Is there a gap in a qutrit chain with the moves 01 ↔ 12, 02 ↔ 10 and 20 ↔ 21?

Each site of an infinite chain has the states |0⟩, |1⟩, |2⟩, and H = Σhᵢ, where hᵢ acts on 2 consecutive sites as P₁ + P₂ + P₃ + 2P₄, with orthogonal projectors on
P₁: |01⟩ + |12⟩
P₂: |02⟩ − |10⟩
P₃: |20⟩ − |21⟩
P₄: the span of |11⟩, |22⟩
Bound Δ, the infimum of the positive spectrum over all finite defects and domain walls between zero-energy states.

All bounds are rounded outwards (lower ones down, upper ones up). The percentage width comes from the printed bounds, as does the percentage after “at least”, which is rounded down.

Up to period 3, the repeating pattern on which no term acts is 0.

Upper bounds. H maps a finite defect in such patterns only to other shapes and positions of it, and any positive level among these is at least Δ. A search of hundreds of defects for low levels gave this example:
- …000 10021 000… reaches more than 1000 shapes. Keeping 3, 10, 40, 200, 1000 of them, always adding the narrowest neighbour (widths up to 5, 5, 5, 6, 7), and minimizing ⟨H²⟩/⟨H⟩, which ignores zero modes, gives Δ ≤ 2.15, 0.369, 0.252, 0.227, 0.2226.

On 3 sites, h₁+h₂ splits the strings on which it acts into connected classes:
001 012 122: [[1,1,0], [1,2,1], [0,1,5]]/2, characteristic polynomial 4x³ − 16x² + 15x − 2, eigenvalues 0.159, 1.18, 2.66
002 010 011 120 121 (and 1 more with this spectrum): [[1,−1,0,0,0], [−1,2,0,1,0], [0,0,5,0,1], [0,1,0,2,−1], [0,0,1,−1,2]]/2, characteristic polynomial 16x⁵ − 96x⁴ + 196x³ − 160x² + 45x − 2, eigenvalues 0.0542, 0.456, 1.10, 1.72, …
022 102 110: [[5,−1,0], [−1,2,−1], [0,−1,5]]/2, characteristic polynomial (2x − 5)(2x² − 7x + 4), eigenvalues (7 − √17)/4, 5/2, (7 + √17)/4
111 (and 1 more with this spectrum): 4
200 201 202 210 211 212: [[1,0,0,−1,0,0], [0,2,0,0,−1,1], [0,0,2,−1,0,−1], [−1,0,−1,2,0,0], [0,−1,0,0,5,0], [0,1,−1,0,0,2]]/2, characteristic polynomial 16x⁶ − 112x⁵ + 288x⁴ − 336x³ + 175x² − 33x + 1, eigenvalues 0.0371, 0.319, 0.804, 1.36, …
220 221: [[5,−1], [−1,5]]/2, eigenvalues 2, 3

Lower bounds. Let εₘ be the least nonzero level of m consecutive terms with open ends. Terms more than 1 apart commute, so their products are ≥ 0, and ‖h‖ ≤ 2. Squaring the block and adding its translates, as Knabe did, then gives Δ ≥ (mεₘ − 2)/(m − 1), which no length below makes positive. More flexibly, a semidefinite program makes Σᵢⱼhᵢhⱼ/(m − |i − j|) − γΣhᵢ/m + Y⊗1 − 1⊗Y ≥ 0 on the block, where Y acts on the excited states of m − 1 terms, within each class of strings that they connect. Over all translates Y cancels and only distant products are missing, so H² ≥ γH and Δ ≥ γ.
m | largest matrix | εₘ ≥ | in the class of | unknowns in Y | γ | seconds
2 | 6 | 0.0370 | 200 | 5 | fails (≈ −1.0) | 0.02
3 | 18 | 0.0680 | 0200 | 68 | 0.0689 | 0.08
4 | 54 | 0.0906 | 02000 | 513 | 0.189 | 0.3
5 | 162 | 0.0954 | 020000 | 4334 | 0.2127 | 22

What mattered at m = 4. Each version of that inequality is limited by a worst block state (uncertified), whose products at distance 0, 1, … add up to about the best γ, in units of its energy. With Y = 0 it has 24, 47, 25, 4% of its energy on successive terms, whereas Y forces equal shares.
version | % of its energy in the leading parts of h | products by distance | γ
Y = 0 | P₃: 43, P₂: 38, P₁: 16, P₄: 3 | 1.030, −1.361, 0.181, 0.010 | none
no products beyond distance 1 | P₁: 48, P₃: 21, P₂: 20, P₄: 11 | 1.107, −1.313 | none
full | P₁: 47, P₃: 26, P₂: 23, P₄: 4 | 1.042, −1.102, 0.226, 0.024 | 0.189

So 0.2127 ≤ Δ ≤ 0.2226, a width of 4.4% of the upper bound. The level ε₅ ≤ 0.0955, with 23, 48, 18, 9, 2% of its energy on successive terms, lies at least 55% below Δ: the ends put it inside the bulk gap.